24 + 24 unequal charges on the sphere S³ with the logarithmic repulsion −ln r

48 classical particles lie on the unit sphere in ℝ⁴: 24 of kind A with charge q = 1 and 24 of kind B with charge q = 6. A pair at chord distance r has the energy qq′ times −ln r. Enclose the lowest total energy E₀.

Bounds are rounded outwards (lower ones down, upper ones up). Unless stated otherwise, gaps come from the printed bounds.

With t = x·y = 1 − r²/2, two unit charges have f(t) = −½ ln(2 − 2t). The zonal polynomials of S³ are P₁ = t, P₂ = (4t² − 1)/3, P₃ = 2t³ − t, P₄ = (16t⁴ − 12t² + 1)/5, … By the addition theorem, Σ_ij z_i z_j P_k(t_ij) ≥ 0 for any weights z.

First take z = q. Then any h = Σ c_k P_k ≤ f with c₁, c₂, … ≥ 0 gives E₀ ≥ [28224c₀ − 888h(1)]/2, as Σq = 168 and Σq² = 888. That is the Delsarte–Yudin problem for M = 1176/37 ≈ 31.784 equal particles. If their low multipoles vanished, a particle's partners would have Σ t^j = M⟨t^j⟩ − 1, with the uniform average ⟨t^j⟩, that is −1, 6.9459, −1, 2.973, −1, 1.4831, … The best h of degree m touches f at the nodes t of their Gauss or Radau rule, with weights w, and proves 444 Σ w f. The table uses the unrounded t and w.
m | t (w) | f(t) | lower bound
1 | −0.032 (30.78) | −0.3626 | −4956
2 | −1 (5.96), 0.200 (24.83) | −0.6931, −0.2352 | −4427
3 | −0.530 (14.63), 0.418 (16.15) | −0.5594, −0.07552 | −4175.0
4 | −1 (1.98), −0.334 (16.07), 0.499 (12.73) | −0.6931, −0.4906, −0.0009076 | −4117.3
5 | −0.753 (6.29), −0.136 (14.22), 0.551 (10.27) | −0.6272, −0.4101, 0.05385 | −4095.1
6 | −1 (0.37), −0.705 (6.64), −0.111 (13.72), 0.555 (10.05) | −0.6931, −0.6135, −0.3993, 0.05855 | −4094.0

A single h touches f at the same t for all pairs, whatever their charges. Instead give pairs of the kinds a and b their own h_ab = c_ab + Σ G_k[a, b] P_k ≤ f. If the matrices G_k are positive semidefinite, each multipole term T_k = ½ Σ_ij q_i q_j G_k[a_i, a_j] P_k(t_ij) is nonnegative, and E is a constant plus Σ_pairs qq′(f − h_ab) + Σ T_k. A certificate of degree 4, checked in interval arithmetic, is
h_AA = −0.266658 + 0.6324 P₁ + 0.30012 P₂ + 0.16895 P₃ + 0.07474 P₄
h_AB = −0.266338 + 0.61957 P₁ + 0.28085 P₂ + 0.13766 P₃ + 0.04957 P₄
h_BB = −0.268248 + 0.60701 P₁ + 0.26283 P₂ + 0.11468 P₃ + 0.03396 P₄
The G_k pass an exact positivity test, with determinants 6.1×10⁻⁶, 3.8×10⁻⁶, 0.00042, 8.1×10⁻⁵. The constant is qq′c_ab for each pair, less ½q² Σ_k G_k[a, a] for each particle:
E₀ ≥ 276 × (−0.266658) + 3456 × (−0.266338) + 9936 × (−0.268248) − 12 × 1.17621 − 432 × 1.01848 = −4113.471744.

Semidefinite programs give the best certificates. The middle columns are the dual optimum's nearest shell with at least 0.05 partners, as t (partners), and are uncertified.
degree | A around A | A around B | B around B | lower bound | seconds
1 | 0.02 (23) | −0.01 (24) | −0.042 (23) | −4955 | 0.06
2 | 0.28 (19.53) | 0.234 (19.04) | 0.185 (18.64) | −4425 | 0.1
4 | 0.661 (13.33) | 0.564 (8.29) | 0.466 (10.12) | −4113.4 | 0.2
6 | 0.819 (6.9) | 0.652 (5.61) | 0.505 (8.68) | −4084.86 | 0.3
8 | 0.844 (5.47) | 0.673 (4.92) | 0.505 (8.72) | −4082.72 | 0.4
13 | 0.86 (6.02) | 0.683 (3.42) | 0.514 (8.7) | −4081.16 | 0.8
22 | 0.86 (5.95) | 0.685 (3.42) | 0.513 (8.71) | −4081.15 | 1.5

The best of 800 numerical descents has its nearest pairs in these ranges (up to four in a row).
pairs | t (partners) | energy of all such pairs
A around A | 0.9 to 0.77 (2.17), 0.67 to −0.86 (20.42), −0.94 to −0.99 (0.42) | −69.331
A around B | 0.77 to −0.91 (24) | −931.241
B around B | 0.57 to 0.41 (8), 0.21 to −0.58 (11.83), −0.69 to −0.92 (3.17) | −3078.706
So −4081.15 ≤ E₀ ≤ −4079.27. Relative to the correlation energy (the 662.3 saved over random positions), the gap is 2.2% with a single h of degree 6, and with matrices 132% at degree 1, 52% at 2, 5.2% at 4, 0.84% at 6, 0.52% at 8, 0.29% at 13 and 0.28% at 22.

From unrounded values, the last gap comes from f − h on BB pairs (27%), f − h on AB pairs (22%), T₇ (7%), T₉ (6%) and other terms, each no larger (38% in all). In the degree-22 certificate, the top eigenvectors of G₁, G₂, …, times the charges, weight a B 5.82, 5.37, 4.6, 3.57, 2.35, 0.99, −0.11, −1.03 times as much as an A, against the charge ratio 6.